Frustrating spins 1/2 on an elongated square bipyramid

All 10 sites have spin s = 1/2. H = Σ J Sᵢ·Sⱼ over 20 bonds:
J = 1 on 1–2, 1–4, 1–5, 1–9, 2–3, 2–6, 3–4, 3–7, 3–9, 4–8, 5–6, 5–8, 6–7, 6–10, 7–8, 8–10
J = x on 2–9, 4–9, 5–10, 7–10
As x rises from 0, bound the first point x* at which the ground state's total spin changes.

Bounds are rounded outwards (lower ones down, upper ones up), and the intercepts and slopes of the states' lines are rounded up. Percentages come from the printed bounds.

Write H = A + xB. For x ≤ 0, Lieb–Mattis applies to the sublattices {1,3,6,8} and {2,4,5,7,9,10}, of spins 4×1/2 = 2 and 6×1/2 = 3, so S = 1. Let E be the lowest energy with S = 1, and F that of the other 5 sectors. Certified diagonalization (<0.1 s) gives, at x = 0:
S | multiplets | energy ≥ | slope ⟨B⟩ ≤
0 | 42 | −5.036 | 0.351
1 | 90 | −5.811 | 0.954
2 | 75 | −4.364 | 0.943
3 | 35 | −2.240 | 0.938
4 | 9 | 0.604 | 0.960
The one sector left out has energy ≥ 3.999.

Split B into solvable pieces, with S(…) summing spins:
  S₉·S(2,4) ≥ −(1/2)×(1 + 1) = −1; likewise S₁₀·S(5,7)
So B ≥ −2×1 = −2. By Weyl, F ≥ −5.036 − 2x while E's state at x = 0 gives E ≤ −5.81 + 0.954x, so x* ≥ 0.774/2.954 ≥ 0.262.

E and F are concave, so they lie above their chords and below their states' lines ⟨A⟩ + x⟨B⟩. The spin holds while one of E's lines is under F's chords, and has changed once one of F's lines is under E's chords. A coarse scan first finds the spin changed at x = 1, so start there.
x = 1: E ≥ −4.953 with line −4.752 − 0.2x, and F ≥ −5.323 (S = 0) with line −4.703 − 0.619x.
  −5.81 + 0.954x minus F's chord is −0.774 at 0 and 0.467 at 1, so x* ≥ 1×0.774/1.241 ≥ 0.62.
  −4.703 − 0.619x minus E's chord is 1.108 at 0 and −0.369 at 1, so x* ≤ 1×1.108/1.477 ≤ 0.76.
x = 0.7: E ≥ −5.159 with line −5.78 + 0.89x, and F ≥ −5.156 (S = 0) with line −4.812 − 0.49x.
  [0, 0.7] is safe: at worst, at 0.7, −5.157 < −5.156.
  −5.78 + 0.89x minus F's chord is −0.001 at 0.7 and 0.433 at 1, so x* ≥ 0.7 + 0.3×0.001/0.434 ≥ 0.7006.
  −4.812 − 0.49x minus E's chord is 0.004 at 0.7 and −0.349 at 1, so x* ≤ 0.7 + 0.3×0.004/0.353 ≤ 0.7034.
x = 0.705: E ≥ −5.1539 with line −5.7797 + 0.888x, and F ≥ −5.1584 (S = 0) with line −4.8109 − 0.4928x.
  −5.7797 + 0.888x minus F's chord is −0.0021 at 0.7 and 0.00474 at 0.705, so x* ≥ 0.7 + 0.005×0.0021/0.00684 ≥ 0.7015.
  −4.8109 − 0.4928x minus E's chord is 0.00314 at 0.7 and −0.004424 at 0.705, so x* ≤ 0.7 + 0.005×0.00314/0.007564 ≤ 0.7021.

So 0.7015 ≤ x* ≤ 0.7021. The width is 0.086% of the lower end, and Weyl's bound reached 37% of that end. To first order in x, S = 0 would cross at (−5.036 + 5.811)/(0.954 − 0.351) ≈ 1.29. Classical spins start to cant near 0.667. Further diagonalization finds a ground state with S = 0 at x = 0.704 and 1; S = 1 at x = 1.5, 2, 3, 5 and 10.